The 4dσ level of an electron and the charges 5 and −2 at R = 10 bohr

An electron in ℝ³ has H = −½Δ − 5/r_A + 2/r_B in atomic units, with A and B fixed 10 apart. In ξ = (r_A+r_B)/10 and η = (r_B−r_A)/10, 4dσ has axial angular momentum m = 0, one node in ξ and 2 nodes in η. We enclose the 4dσ eigenvalue E.

Bounds are rounded outwards (lower ones down, upper ones up). Gaps and percentages come from the printed numbers, unless stated otherwise.

At R = 0 the level is the 4d state of charge 3, at −9/32. At large R, 4dσ becomes A's n = 4 parabolic state with n₁ = 1, n₂ = 2, at −25/32. The multipole series −25/32 + 2/R + 12/(5R²) − 144/(25R³) estimates −0.5630, without proof.

With E = −(1/50)p², 2r_Ar_B(H−E) splits into
X = −∂(ξ²−1)∂ + p²(ξ²−1) − 30ξ on ξ > 1 and Y = −∂(1−η²)∂ + p²(1−η²) − 70η on |η| < 1.
Let α be X's second eigenvalue, and β Y's third. Both grow with p, and they cancel at the p of 4dσ. So any p and λ with α ≥ λ ≥ −β prove E ≥ −(1/50)p², and the reverse inequalities prove the reverse.

For a lower bound take p = 5.5 and λ = −0.3, and put ν = 30/2p = 30/11 and x = 11(ξ−1). Expand in Laguerre functions, f = e^(−x/2) Σ cₖLₖ(x). X is the diagonal 22(k+1/2) − ν(ν−1) − 30, plus D†D with D = x d/dx + x/2 − 19/11. D†D is a sum of squares that link neighbouring k. Dropping the squares that reach k ≥ 3 can only lower X + 0.3. It leaves a diagonal tail ≥ 42.5 and this form, exact in the proof and rounded here:
−23.41c₀² − 1.411c₁² + 20.59c₂² + (1.727c₀ + c₁)² + (0.7273c₁ + 2c₂)².
Gaussian elimination, here and below on the exact form, gives the pivots −20.4 (c₀), 0.264 (c₁), 16.6 (c₂). Each negative one counts an eigenvalue under λ, and with one negative pivot, α ≥ −0.3.

On series Σ (2l+1)uₗPₗ(η) of Legendre polynomials, Y − 0.3 has the form Σ [(2l+1)(l²+l−70.3)uₗ² + 70(l+1)(uₗ−uₗ₊₁)² + 30.25(l+1)(l+2)(uₗ−uₗ₊₂)²/(2l+3)]. Dropping the squares that reach l ≥ 10 leaves a tail ≥ 39.7 and this symmetric 10×10 band matrix:
l | diagonal | to l+1 | to l+2 | pivot
0 | 19.87 | −70 | −20.17 | 19.9
1 | 41.4 | −140 | −36.3 | −205
2 | 100.5 | −210 | −51.86 | 297
3 | 185.4 | −280 | −67.22 | 91.5
4 | 311.7 | −350 | −82.5 | −749
5 | 491.7 | −420 | −97.73 | 888
6 | 737.5 | −490 | −112.9 | 604
7 | 1061 | −560 | −128.1 | 587
8 | 1332 | −630 | – | 570
9 | 1132 | – | – | 54.5
With 2 negative pivots, β ≥ 0.3 and E ≥ −(1/50)(5.5)² ≥ −0.605.

For an upper bound keep every square, but set the coefficients with k ≥ 3 or l ≥ 10 to zero, which can only raise α and β. At p = 5.3, λ = −1.6 and ν = 150/53, X + 1.6 gives
−22.98c₀² − 1.780c₁² + 19.42c₂² + (1.830c₀ + c₁)² + (0.8302c₁ + 2c₂)² + (−0.1698c₂)²,
with pivots −19.6 (c₀), 0.0801 (c₁), −11.0 (c₂), so α < −1.6. Y − 1.6 gives Σ [(2l+1)(l²+l−71.6)uₗ² + 70(l+1)(uₗ−uₗ₊₁)² + 28.09(l+1)(l+2)(uₗ−uₗ₊₂)²/(2l+3)]:
l | diagonal | to l+1 | to l+2 | pivot
0 | 17.13 | −70 | −18.73 | 17.1
1 | 34.91 | −140 | −33.71 | −251
2 | 88.88 | −210 | −48.15 | 255
3 | 168.9 | −280 | −62.42 | 45.1
4 | 290.4 | −350 | −76.61 | −1907
5 | 465.6 | −420 | −90.75 | 702
6 | 706.7 | −490 | −104.9 | 495
7 | 1026 | −560 | −119.0 | 424
8 | 1435 | −630 | – | 340
9 | 1946 | – | – | −60.5
With 3 negative pivots, β < 1.6 and E < −0.561.

Keeping N Laguerre and L Legendre terms, and tuning p, gives these bounds on E. The spreads are the distances between the two bounds on α, and on β, at the true p.
N | L | α spread | β spread | lower | upper | gap/(−E) | time
0 | 0 | – | – | −4.91 | none | – | 8 ms
3 | 4 | 0.0002 | 92 | −2.65 | −0.08 | 451% | 10 ms
3 | 6 | 0.0002 | 49 | −1.37 | −0.33 | 183% | 8 ms
3 | 8 | 0.0002 | 10 | −0.662 | −0.505 | 28% | 7 ms
3 | 10 | 0.0002 | 2 | −0.599 | −0.563 | 6.3% | 8 ms
3 | 12 | 0.0002 | 0.07 | −0.5705 | −0.5693 | 0.21% | 8 ms
3 | 14 | 0.0002 | 0.001 | −0.569498 | −0.569479 | 0.0033% | 8 ms
4 | 16 | 8×10⁻⁷ | 6×10⁻⁶ | −0.56948183 | −0.56948172 | 1.9×10⁻⁵% | 9 ms
5 | 18 | 1×10⁻⁸ | 2×10⁻⁸ | −0.56948173047 | −0.56948173004 | 7.6×10⁻⁸% | 9 ms
The first row, with no squares, solves 6p + 15/p − 225/p² = 94. With long cuts but one whole group of squares omitted, the bound is −1.56 without 70(1−η) (174% too low), −1.15 without p²(1−η²) (102% too low) and −0.596 without D†D (4.7% too low). The estimate −0.5630 was 1.1% too high.

Uncertified, the eigenfunctions of X and Y for 4dσ have ⟨ξ⟩ = 1.289, ⟨ξ²⟩ = 1.713, ⟨η⟩ = 0.642 and ⟨η²⟩ = 0.470. So ⟨1/r_A⟩ = (1/5)(1.289 + 0.642)/(1.713 − 0.470) = 0.311, ⟨1/r_B⟩ = (1/5)(1.289 − 0.642)/(1.713 − 0.470) = 0.104. Their unrounded values give ⟨−½Δ⟩ = 0.775 and, by the virial theorem, dE/dR = −0.021.

Going through the united atom's n = 4 shell, cuts that reach a gap of 0.01% before rounding give:
level | ξ, η nodes | p | N | L | E
4sσ | 3, 0 | 5.6 | 7 | 11 | [−0.63516, −0.63514]
4pσ | 2, 1 | 5.5 | 4 | 13 | [−0.60990, −0.60986]
4pπ | 2, 0 | 5.6 | 5 | 11 | [−0.62373, −0.62370]
4dσ | 1, 2 | 5.3 | 3 | 14 | [−0.56950, −0.56947]
4dπ | 1, 1 | 5.4 | 3 | 12 | [−0.59240, −0.59234]
4dδ | 1, 0 | 5.5 | 4 | 11 | [−0.60965, −0.60963]
4fσ | 0, 3 | 4.9 | 3 | 15 | [−0.48805, −0.48803]
4fπ | 0, 2 | 5.2 | 2 | 14 | [−0.53777, −0.53773]
4fδ | 0, 1 | 5.3 | 2 | 12 | [−0.56954, −0.56951]
4fφ | 0, 0 | 5.4 | 2 | 10 | [−0.59203, −0.59197]
This proves 4sσ < 4pπ < 4pσ < 4dδ < 4dπ < 4fφ < 4fδ < 4dσ < 4fπ < 4fσ.